Closed-form bounds for the cinnamyl radical in the Hubbard model

The molecule is C₉H₉, with the SMILES [CH2]C=Cc1ccccc1. Its nine carbons, numbered in that order, have one π orbital each, and the nine bonds are 1–2–…–9 and 4–9. The Hamiltonian is H = −t Σ hᵢⱼ + U Σ nᵢ↑nᵢ↓, where hᵢⱼ = Σσ (c†ᵢσ cⱼσ + h.c.) hops along a bond. Here t = 1 and U = 12, so energies are in units of t.

We bracket E₀, the lowest energy of this finite lattice model with nine π electrons, from the bond graph and its spectrum. Working figures are rounded, while bounds come from interval arithmetic.

Bounds are rounded outwards (lower ones down, upper ones up), and working figures to the nearest. Gaps and percentages come from the printed bounds, and a percentage after “at least” is rounded down.

The graph is bipartite, with the five atoms 1, 3, 5, 7 and 9 on one sublattice and four on the other, so by Lieb's theorem the ground state has spin 1/2. Its adjacency matrix A has one zero eigenvalue, and the others are ±x, where y = x² solves y⁴ − 9y³ + 26y² − 29y + 11 = 0. So x = 2.14896, 1.54336 and 1 (twice). Dropping the repulsion gives E₀ ≥ −2Σx ≥ −11.385.

At half filling the repulsion equals 6Σ(nᵢ − 1)². Shared equally among each atom's bonds, it leaves 9 dimers, whose lowest states are singlets at w/2 − √(w²/4 + 4), with w the mean of 12/degree over the two ends.

degrees | bonds | w | energy ≥
1 and 2 | 1 | 9 | −0.4245
2 and 2 | 5 | 6 | −0.6056
2 and 3 | 3 | 5 | −0.7016

These add up to −5.5573. Give each atom all of its repulsion and half of each hop. Its d neighbours act as one orbital with hopping √d/2, so that star's lowest energy is 3 − √(9 + d). With one of degree 1, seven of degree 2 and one of degree 3, E₀ ≥ −0.1623 − 7×0.3167 − 0.4642 = −2.8434.

Langer and Mattis's bound splits H − 27 by spin, into two copies of Tσ + 3Σsᵢ(nᵢσ − ½), where Tσ is one spin's hopping and sᵢ = 2nᵢ,−σ − 1 = ±1 is conserved. With s the diagonal matrix of those signs, each is at least −½tr√(A² + 9 − 3(As + sA)). Changing sign on one sublattice reverses only the last term, so by concavity it can be dropped:
E₀ ≥ 27 − tr√(A² + 9) ≈ 27 − 2(3.6903 + 3.3737 + 2×3.1623) − 3 = −2.7772, and the certified bound is E₀ ≥ −2.778.

For upper bounds, let the two spins fill the negative levels of −A with opposite staggered potentials ±Δ. At Δ = 5.8, with ω = √(x² + Δ²), each eigenvalue ±x contributes −x²/ω to the hopping energy and Δ/ω to the total staggered moment.

x | eigenvalues | ω | x²/ω | Δ/ω
2.14896 | 2 | 6.18531 | 0.74661 | 0.93771
1.54336 | 2 | 6.00183 | 0.39687 | 0.96637
1.00000 | 4 | 5.88558 | 0.16991 | 0.98546
0.00000 | 1 | 5.80000 | 0.00000 | 1.00000

The hopping energy is −2.96660, and the moment per atom is m = 0.972222. Each atom's double occupancy is (1 − mᵢ²)/4, and uneven moments only lower the total, so this spin-density wave's repulsion is at most 27(1 − m²) ≈ 1.47918, and E₀ ≤ −1.487.

A product of singlets puts the six-electron ground state on the hexagon {4, 5, 6, 7, 8, 9} (at most −1.3998) and the two-electron one on 2–3 (6 − √40 = −0.3246), and leaves one electron on atom 1. The other two bonds average to zero, so E₀ ≤ −1.724.

With the product of singlets, −2.778 ≤ E₀ ≤ −1.724, a gap of 61% of that state's binding energy from separate atoms. A Lanczos vector over 15,876 determinants reaches −2.023, so at least 28% of that gap is on the upper side. Redoing the closed-form constructions at other U gives:

U | E₀ ≥ | ≤ spin-density wave | ≤ product of singlets | gap to the best of these
0.5 | −10.434 | −10.275 | −9.040 | 1.5%
1 | −9.577 | −9.176 | −8.162 | 4.4%
2 | −8.130 | −7.055 | −6.645 | 15%
4 | −6.076 | −4.195 | −4.497 | 35%
8 | −3.869 | −2.208 | −2.520 | 54%
16 | −2.149 | −1.119 | −1.306 | 65%